Frustrating spins 1 on a 9-site fragment of the face-centred cubic lattice

All 9 sites have spin s = 1. H = Σ J Sᵢ·Sⱼ over 14 bonds:
J = 1 on 1–2, 1–4, 1–5, 1–7, 3–5, 4–6, 4–8, 5–9
J = x on 2–4, 2–5, 3–9, 4–7, 5–7, 6–8
As x rises from 0, bound the first point x* at which the ground state's total spin changes.

Bounds are rounded outwards (lower ones down, upper ones up), and the intercepts and slopes of the states' lines are rounded up. Percentages come from the printed bounds.

Write H = A + xB. For x ≤ 0, Lieb–Mattis applies to the sublattices {1,3,6,8,9} and {2,4,5,7}, of spins 5×1 = 5 and 4×1 = 4, so S = 1. Let E be the lowest energy with S = 1, and F that of the other 9 sectors. Certified diagonalization (0.5 s) gives, at x = 0:
S | multiplets | energy ≥ | slope ⟨B⟩ ≤
0 | 232 | −10.155 | 5.073
1 | 603 | −10.449 | 5.520
2 | 750 | −10.192 | 4.868
3 | 672 | −9.740 | 3.887
4 | 468 | −8.825 | 3.195
The 5 sectors left out have energy ≥ −7.215.

Split B into solvable pieces, with S(…) summing spins:
  S(2,7)·S(4,5) ≥ −2×(2 + 1) = −6
  S₃·S₉ ≥ −1×(1 + 1) = −2; likewise S₆·S₈
So B ≥ −6 − 2×2 = −10. By Weyl, F ≥ −10.192 − 10x while E's state at x = 0 gives E ≤ −10.448 + 5.52x, so x* ≥ 0.256/15.52 ≥ 0.0164.

E and F are concave, so they lie above their chords and below their states' lines ⟨A⟩ + x⟨B⟩. The spin holds while one of E's lines is under F's chords, and has changed once one of F's lines is under E's chords. A coarse scan first finds the spin changed at x = 0.5, so start there.
x = 0.5: E ≥ −8.412 with line −6.851 − 3.12x, and F ≥ −8.584 (S = 3) with line −8.912 + 0.659x.
  −10.448 + 5.52x minus F's chord is −0.256 at 0 and 0.896 at 0.5, so x* ≥ 0.5×0.256/1.152 ≥ 0.11.
  −8.912 + 0.659x minus E's chord is 1.537 at 0 and −0.1705 at 0.5, so x* ≤ 0.5×1.537/1.7075 ≤ 0.46.
x = 0.3: E ≥ −8.835 with line −10.391 + 5.189x, and F ≥ −8.869 (S = 2) with line −10.024 + 3.853x.
  −10.391 + 5.189x minus F's chord is −0.199 at 0 and 0.0347 at 0.3, so x* ≥ 0.3×0.199/0.2337 ≥ 0.255.
  −10.024 + 3.853x minus E's chord is 0.425 at 0 and −0.0331 at 0.3, so x* ≤ 0.3×0.425/0.4581 ≤ 0.279.
x = 0.27: E ≥ −8.9911 with line −10.4052 + 5.2378x, and F ≥ −8.9859 (S = 2) with line −10.0604 + 3.9801x.
  [0, 0.27] is safe: at worst, at 0.27, −8.990 < −8.986.
  −10.4052 + 5.2378x minus F's chord is −0.005094 at 0.27 and 0.03514 at 0.3, so x* ≥ 0.27 + 0.03×0.005094/0.040234 ≥ 0.2737.
  −10.0604 + 3.9801x minus E's chord is 0.005327 at 0.27 and −0.03137 at 0.3, so x* ≤ 0.27 + 0.03×0.005327/0.036697 ≤ 0.2744.

So 0.2737 ≤ x* ≤ 0.2744. The width is 0.26% of the lower end, and Weyl's bound reached 6.0% of that end. To first order in x, S = 2 would cross at (−10.192 + 10.449)/(5.52 − 4.868) ≈ 0.394. Classical spins start to cant near 0.250. Further diagonalization finds a ground state with S = 2 at x = 0.275; S = 3 at x = 0.5; S = 0 at x = 1 and 1.5; S = 0 or 1 (tied to rounding) at x = 2; S = 1 at x = 3, 5 and 10.